Two-sided bounds for a Dirac particle in the tanh-regularized Coulomb potential

In the continuum in two dimensions (ħ = c = 1, unit mass), the radial Dirac equations are G′ + κG/r = (1 + E − V)F and F′ − κF/r = (1 − E + V)G, with V = −0.4 tanh(0.2r)/r. Bound the lowest level above −1 for κ = −1/2, κ = −3/2 and κ = 1/2. Errors are relative to the binding energy 1 − E.

Bounds are rounded outwards (lower ones down, upper ones up). Errors come from the printed numbers.

Eliminating F shows that Q = ∫[(G′ + κG/r)²/(1 + E − V) + (1 − E + V)G²] dr vanishes on an eigenfunction. Its denominator is positive for E > −1, as V ≤ 0. Completing the square with any guess y(r) for −F/G gives Q ≥ ∫(1 + y²)(L − E)G² dr, where L = V + (1 − y² + y′ − 2κy/r)/(1 + y²). So E ≥ inf L. Since Q falls as E rises, any G with Q < 0 at a trial energy under 1 puts a level below it (Talman's minimax). Averages are taken in G². From a simple start, and with coefficients from convex optimization, each step adds the term that does best and can be rounded and proved in interval arithmetic, with near ties going to the shorter formula. A few of the others, picked by rank, are compared with it, using unrounded and uncertified optima. The tables give L at a few radii, the lower bound's error, and the time to round and prove it. Errors are measured from the middle of a validated node count's interval.

Take κ = −1/2. As V ≥ −0.4/r, E ≥ √(1 − (0.4/0.5)²) ≥ 0.600 (762%).
1. With y = 0.07, L = V + (0.9951 + 0.07/r)/1.0049 ≥ 0.941, tightest at r ≈ 3.6.
2. Adding r e^(−0.05r) removes 90% of the error. That gain would be 99% as large with r/√(100 + r²) and 44% with e^(−0.05r). With y = 0.002 + 0.01747r e^(−0.05r), y′ + y/r = 0.002/r + 0.0008735(40 − r)e^(−0.05r) and L ≥ 0.9523, tightest at r ≈ 2.9 and 17.
3. Adding r/(100 + r²) removes 78% of the error. That gain would be 81% as large with e^(−0.05r) and 18% with r/√(4 + r²). The constant drops out. With y = 0.014r e^(−0.05r) + 0.457r/(100 + r²), y′ + y/r = 0.0007(40 − r)e^(−0.05r) + 91.4/(100 + r²)² and L ≥ 0.95332, tightest at r ≈ 4.7 and 10.
4. Adding r/√(400 + r²) removes 80% of the error. That gain would be 92% as large with r/(4 + r²) and under 1% with r e^(−2r). With y = 0.003r e^(−0.05r) + 0.92r/(100 + r²) + 0.09665r/√(400 + r²), y′ + y/r = 0.00015(40 − r)e^(−0.05r) + 184/(100 + r²)² + 0.09665(800 + r²)/(400 + r²)^(3/2) and L ≥ 0.953554, tightest at r ≈ 2.6 and 9.2.
A node count gives 0.953614200 < E < 0.953614201.
step | L(0.6) | L(2.4) | L(5.2) | L(9.1) | L(20) | error | time
1 | 1.0267 | 0.9449 | 0.9438 | 0.9562 | 0.9737 | 27% | 20 ms
2 | 0.9568 | 0.9525 | 0.9535 | 0.9545 | 0.9529 | 2.8% | 50 ms
3 | 0.95598 | 0.95387 | 0.95333 | 0.95335 | 0.95646 | 0.63% | 80 ms
4 | 0.953832 | 0.953557 | 0.953618 | 0.953555 | 0.95502 | 0.13% | 0.1 s
G = √r e^(−0.15r) has ⟨V⟩ ≈ −0.055498 and ⟨0.15²/(1.9557 − V)⟩ ≈ 0.011188, whose sum is below −0.0443, so E ≤ 0.9557 (4.5%). G = √r e^(−0.274√(r² + 64)) has ⟨V⟩ ≈ −0.0583320148 and ⟨(0.274r/√(64 + r²))²/(1.9536145 − V)⟩ ≈ 0.0119464749, whose sum is below −0.0463855, so E ≤ 0.9536145 (0.00065%). The Schrödinger equation gives about 0.9536290, rest mass included, which these bounds exclude even without the node count.

Take κ = −3/2. As V ≥ −0.4/r, E ≥ √(1 − (0.4/1.5)²) ≥ 0.9637 (48%).
1. With y = 0.09, L = V + (0.9919 + 0.27/r)/1.0081 ≥ 0.9713, tightest at r ≈ 7.9.
2. Adding e^(−0.2r) removes 87% of the error. That gain would be 97% as large with r e^(−0.05r). With y = 0.101 − 0.101e^(−0.2r), y′ + 3y/r = 0.303/r + 0.0202(r − 15)e^(−0.2r)/r and L ≥ 0.97501, tightest at r ≈ 9.7.
3. Adding e^(−r) removes 87% of the error. That gain would be 99% as large with r/√(1 + r²). With y = 0.1009 − 0.1152e^(−0.2r) + 0.04e^(−r), y′ + 3y/r = 0.3027/r + 0.02304(r − 15)e^(−0.2r)/r + 0.04(3/r − 1)e^(−r) and L ≥ 0.975479, tightest at r ≈ 2.8, 6.8 and 12.
A node count gives 0.97555211 < E < 0.97555212.
step | L(3) | L(6.3) | L(10) | L(16) | L(30) | error | time
1 | 1.0016 | 0.9724 | 0.9722 | 0.9758 | 0.9795 | 17% | 10 ms
2 | 0.98079 | 0.97552 | 0.97502 | 0.97530 | 0.97659 | 2.2% | 70 ms
3 | 0.975494 | 0.975482 | 0.975490 | 0.975546 | 0.97664 | 0.30% | 0.2 s
G = r^(3/2) e^(−0.17r) has ⟨V⟩ ≈ −0.0382838 and ⟨0.17²/(1.97607 − V)⟩ ≈ 0.0143478, whose sum is below −0.02393, so E ≤ 0.97607 (2.1%). G = r^(3/2) e^(−0.22√(r² + 64)) has ⟨V⟩ ≈ −0.038904330 and ⟨(0.22r/√(64 + r²))²/(1.975554 − V)⟩ ≈ 0.014458316, whose sum is below −0.024446, so E ≤ 0.975554 (0.0077%).

Take κ = 1/2.
1. With y = −0.97/r + 0.09, y′ − y/r = 1.94/r² − 0.09/r and L ≥ 0.971, tightest at r ≈ 8.0.
2. Adding e^(−0.2r) removes 98% of the error. That gain would be 88% as large with r e^(−0.05r). With y = −0.94/r + 0.098 − 0.1276e^(−0.2r), y′ − y/r = 1.88/r² − 0.098/r + 0.02552(5 + r)e^(−0.2r)/r and L ≥ 0.975247, tightest at r ≈ 5.8 and 12.
3. Adding r e^(−0.1r) removes 43% of the error. That gain would be 97% as large with e^(−0.02r). With y = −0.953/r + 0.104 − 0.1264e^(−0.2r) − 0.00124r e^(−0.1r), y′ − y/r = 1.906/r² − 0.104/r + 0.02528(5 + r)e^(−0.2r)/r + 0.000124r e^(−0.1r) and L ≥ 0.97529, tightest at r ≈ 6.3 and 16.
A node count gives 0.97534650 < E < 0.97534651.
step | L(3) | L(6.2) | L(10) | L(16) | L(30) | error | time
1 | 1.0011 | 0.9725 | 0.9717 | 0.9753 | 0.9792 | 18% | 70 ms
2 | 0.975283 | 0.975258 | 0.975265 | 0.975348 | 0.97680 | 0.40% | 80 ms
3 | 0.975570 | 0.975296 | 0.975348 | 0.975292 | 0.975811 | 0.23% | 0.2 s
G = r^(3/2) e^(−0.17r) has ⟨V⟩ ≈ −0.0382838 and ⟨(2/r − 0.17)²/(1.97586 − V)⟩ ≈ 0.0141417, whose sum is below −0.02414, so E ≤ 0.97586 (2.1%). G = r^(3/2) e^(−0.222√(r² + 64)) has ⟨V⟩ ≈ −0.039098394 and ⟨(2/r − 0.222r/√(64 + r²))²/(1.975349 − V)⟩ ≈ 0.014447339, whose sum is below −0.024651, so E ≤ 0.975349 (0.010%).

Without the node counts, the best bounds above put E(−3/2) − E(−1/2) between 0.02186 and 0.02200, and E(1/2) − E(−3/2) between −0.00027 and −0.00013, which fixes the sign of this spin–orbit splitting.